Stretching zero-point energy of BeF₂

Consider the 2 bonds of BeF₂, leaving out all other motion: 1 and 2 are Be–F (1.381 Å, a = 1.91 Å⁻¹). With Δrᵢ a bond's extension and aᵢ its Morse parameter, let xᵢ = aᵢΔrᵢ ∈ ℝ, pᵢ = −i∂/∂xᵢ and yᵢ = 1 − exp(−xᵢ). Wilson's kinetic matrix and B3LYP/def2-TZVPP force constants, rounded and without couplings under 0.4%, give symmetric matrices g and f. In cm⁻¹, H = p·gp + y·fy, with

p·gp = 10.06(p₁² + p₂²) − 13.65p₁p₂,
y·fy = 38110(y₁² + y₂²) + 3922y₁y₂.

Bound its lowest eigenvalue E. All claims are about this model, not about experiment.

Bounds, including any figure marked "at least" or "at most", are rounded outwards (lower ones down, upper ones up); within lower bounds, ε and d·η/2 are rounded up, and the bonds' energies down. The percentages below come from the printed numbers.

Uncoupled, each bond would be a Morse oscillator with energy √(gᵢᵢfᵢᵢ) − gᵢᵢ/4, in all 2·616.667 = 1233.334. Since |2gᵢⱼpᵢpⱼ| ≤ ε(gᵢᵢpᵢ² + gⱼⱼpⱼ²) for ε = |gᵢⱼ|/√(gᵢᵢgⱼⱼ), and likewise for f, paying for the cross terms leaves the shares (0.321, 0.321) of the gᵢᵢ and (0.948, 0.948) of the fᵢᵢ. So E ≥ 2·340.75 = 681.5, and with one quantum in bond 1 the next level is at least 1358.18.

Completing a square with any vector field F(x) gives p·gp ≥ div F − F·g⁻¹F. Take F = N(y − η) for a matrix N with diagonal d, so that div F = Σdᵢ(1 − yᵢ), and put η = f⁻¹d/2. What remains is a quadratic form, and

E ≥ tr N − d·η/2 whenever f − Nᵀg⁻¹N ⪰ 0.

For N = diag(360, 360) that matrix has the pivots 14200, 18.3, and E ≥ 720 − 1.62. The choice N = √(gf) makes the matrix vanish. Its trace is half the sum of the harmonic frequencies 720.1, 1562.5, which before their rounding is at least 1141.30. It has d = (570.65, 570.65) and η = (0.00712, 0.00712), whose unrounded values give d·η/2 ≤ 4.07. A rounded version that passes the test exactly is N = [570.65, −210.61; −210.61, 570.65], which gives 1137.23.

From above, take the product of exp(−bᵢ(1 − mᵢ)xᵢ + bᵢyᵢ), with b = (61.55, 61.55) and means ⟨y⟩ = m = (0.00773, 0.00773). Its energy is 614.41 (kinetic) + 614.39 (variances) + 4.79 (m·fm). Ritz's method multiplies it by polynomials in y. Each distance below is to the best opposite bound, 1137.5592 or 1137.5669, relative to the anharmonic correction 4.07.

method | bound | distance | time
N diagonal | ≥ 718.38 | 10300% | 20 ms
N full (4 entries) | ≥ 1137.23 | 8.3% | 1 ms
degree 0 (1 function) | ≤ 1233.6 | 2360% | 10 ms
degree 2 (6 functions) | ≤ 1147.4 | 242% | 10 ms
degree 4 (15 functions) | ≤ 1138.9 | 33% | 10 ms
degree 6 (28 functions) | ≤ 1137.75 | 4.7% | 20 ms
degree 8 (45 functions) | ≤ 1137.591 | 0.78% | 20 ms
degree 12 (91 functions) | ≤ 1137.5669 | 0.19% | 20 ms

Temple's inequality, with the variance 1.661 at degree 12 and the next level's bound 1358.18, gives E ≥ 1137.5592. That beats the full N. So 1137.5592 ≤ E ≤ 1137.5669 for BeF₂, and the uncoupled value is too high by at least 95.

Relative to the diagonal, bonds 1 and 2 are coupled by −0.678 in g and 0.051 in f, and their y's have correlation −0.411 in the Ritz state. Ignoring it costs at most 420 from below (N diagonal) and at most 97 from above (a product).

Gaps and ratios use the printed bounds unless stated. Intermediate decimals and uncertified values are each rounded from full precision. The final lower bound is from Temple's inequality. The rounded N that is printed proves less.